Bounds on the magnetization curve of the spin-1 Heisenberg antiferromagnet on the square-hexagon-dodecagon lattice with the short diagonals of its dodecagons, J = (2/3, 1/4, 1, 1/3)

Spins 1 sit on the infinite square-hexagon-dodecagon lattice with the short diagonals of its dodecagons. Its 2D cell has twelve sites (A1 to A12), and A9(1,0) is A9 shifted by (1,0) cells. Each cell's 30 bonds form four symmetry classes:
class 1, J₁ = 2/3: A1–A9(1,0), A2–A12(1,0), A3–A11(1,−1), A4–A10(0,1), A5–A6(−1,1), A7–A8(0,−1) (making dimers)
class 2, J₂ = 1/4: A1–A2, A3–A6, A4–A8, A5–A11, A7–A10, A9–A12 (making dimers)
class 3, J₃ = 1: A1–A3, A2–A8, A4–A11, A5–A12, A6–A7, A9–A10 (making dimers)
class 4, J₄ = 1/3: A1–A6, A1–A8, A2–A3, A2–A4, A3–A7, A4–A5, A5–A9, A6–A10, A7–A9, A8–A11, A10–A12, A11–A12 (short diagonals, making hexagons)
H = Σ J Sᵢ·Sⱼ − h Σ Sᶻᵢ counts each bond once, with ħ = 1. Bound the ground-state energy per site e at every h ≥ 0, and the field h* at which all spins become polarized.

Decimal bounds and ranges are rounded outwards (lower ends down, upper ends up). Gaps and the trial energy's size come from the rounded bounds.

Let c₁, c₂, c₃, c₄ be the mean of ⟨S·S⟩ over each class, and m that of ⟨Sᶻ⟩. Then e = (1/3)c₁ + (1/8)c₂ + (1/2)c₃ + (1/3)c₄ − hm. A piece with total spin T has Tᶻ ≤ T, so any rising line under its levels, plotted against T, is an operator inequality in Tᶻ. Averaged over the piece's symmetry copies, it holds for these means in any state. S₁, S₂, … are a piece's spins as listed, and a sum of spins shares its letter with its quantum number.

The bond A1–A9(1,0) has levels −2, −1, 1 at T = 0, 1, 2, so c₁ ≥ max[−2, 2m − 2, 4m − 3].
The bond A1–A2 likewise gives c₂ ≥ max[−2, 2m − 2, 4m − 3].
The bond A1–A3 likewise gives c₃ ≥ max[−2, 2m − 2, 4m − 3].
The bond A1–A6 likewise gives c₄ ≥ max[−2, 2m − 2, 4m − 3].
(a) On the triangle {A1, A3, A6}, T = S₁+S₂+S₃ gives S₁·S₂ + S₁·S₃ + S₂·S₃ = (1/2)T(T+1) − 3. Its lowest level for each T is −3, −2, 0, 3 at T = 0, 1, 2, 3, and Tᶻ averages to 3m. So
  c₂ + c₃ + c₄ ≥ max[−3, 3m − 3, 6m − 4, 9m − 6].
(b) On the tailed triangle {A1, A9(1,0), A3, A6}, K = S₃+S₄, L = S₂+K and T = S₁+L give 2S₁·L + S₃·S₄ = T(T+1) − L(L+1) + (1/2)K(K+1) − 4. Its lowest level for each T is −6, −7, −7, −1, 7 at T = 0, 1, 2, 3, 4, and Tᶻ averages to 4m. So
  2c₁ + c₂ + 2c₃ + 2c₄ ≥ max[−7, 24m − 19, 32m − 25].
(c) On the square {A1, A2, A3, A8} (opposite corners first), K = S₁+S₂, L = S₃+S₄ and T = K+L give K·L = (1/2)T(T+1) − (1/2)L(L+1) − (1/2)K(K+1). Its lowest level for each T is −6, −5, −3, 0, 4 at T = 0, 1, 2, 3, 4, and Tᶻ averages to 4m. So
  2c₃ + 2c₄ ≥ max[−6, 4m − 6, 8m − 7, 12m − 9, 16m − 12].

Minimizing e under these, with c₁ ≤ 1, c₂ ≤ 1, c₃ ≤ 1, c₄ ≤ 1 and |m| ≤ 1, gives a broken line:
h | optimal c₁, c₂, c₃, c₄ | optimal m | e ≥
0 to 1/3 | −1, 1, −2, −1 | 0 | −37/24
1/3 to 5/6 | −3/2, 1, −3/2, −1 | 1/4 | −35/24 − (1/4)h
5/6 to 53/24 | −15/11, 2/11, −15/11, −19/22 | 7/22 | −185/132 − (7/22)h
53/24 to 31/12 | −4/3, 1/6, −4/3, −5/6 | 1/3 | −197/144 − (1/3)h
31/12 to 4 | −1, 1/2, −1, −1/2 | 1/2 | −15/16 − (1/2)h
4 to 35/8 | −1/3, 1/2, −1/3, −1/6 | 2/3 | −13/48 − (2/3)h
35/8 to 115/24 | 0, 3/4, 0, 0 | 3/4 | 3/32 − (3/4)h
above 115/24 | 1, 1, 1, 1 | 1 | 31/24 − h
As e is concave in h, and its slope is at least −1, only the corners need proof, each by a positive combination of the inequalities. For example:
  h = 0: e = (1/24)(−c₂) + (1/6)c₃ + (1/6)(2c₁ + c₂ + 2c₃ + 2c₄) ≥ −1/24 − 1/3 − 7/6 = −37/24
  h = 31/12: e = (1/3)(c₁ − 2m) + (1/6)(c₃ − 2m) + (1/8)(c₂ + c₃ + c₄ − 6m) + (5/24)(c₃ + c₄ − 4m) ≥ −2/3 − 1/3 − 1/2 − 35/48 = −107/48
  h = 115/24: e = (1/3)(c₁ − 4m) + (3/8)(c₃ − 4m) + (5/24)(c₄ − 4m) + (1/8)(c₂ + c₃ + c₄ − 9m) ≥ −1 − 9/8 − 5/8 − 3/4 = −7/2

Trial states give upper bounds. In the cone state the spins have azimuth 0° at A1, 0° at A2, 180° at A3, 180° at A4, 0° at A5, 180° at A6, 0° at A7, 180° at A8, 180° at A9, 0° at A10, 0° at A11, 180° at A12 in every cell, and one polar angle θ. So e ≤ −(25/24) sin²θ + (31/24) cos²θ − h cos θ, which is least at cos θ = (3/14)h, up to 1.
State 1 has all spins up: c₁ = 1, c₂ = 1, c₃ = 1, c₄ = 1 and m = 1, so e ≤ 31/24 − h.

The pieces are added one at a time below. Gaps are relative to 1.041, the size of the trial energy at h = 0. The last column is what the inequalities allow once e is at most the trial energy, before that is rounded.
h | e ≥ from bonds | with (a) | with (b) | with (c) | e ≤ | gap | m over its saturated value
0 | −2.584 | −2.209 | −1.542 | −1.542 | −1.041 (cone) | 48% | ≤ 0.46
1 | −2.584 | −2.209 | −1.768 | −1.720 | −1.148 (cone) | 55% | ≤ 0.60
2 | −2.584 | −2.209 | −2.125 | −2.038 | −1.470 (cone) | 55% | ≤ 0.73
3 | −2.792 | −2.542 | −2.542 | −2.438 | −2.005 (cone) | 42% | 0.17 to 0.84
4 | −3.292 | −3.042 | −3.042 | −2.938 | −2.755 (cone) | 18% | 0.37 to 0.94

Above h = 115/24 the lower bound equals the polarized state's energy, so h* ≤ 115/24. The cone is lower than that state up to h = 14/3. So 4.666 ≤ h* ≤ 4.792.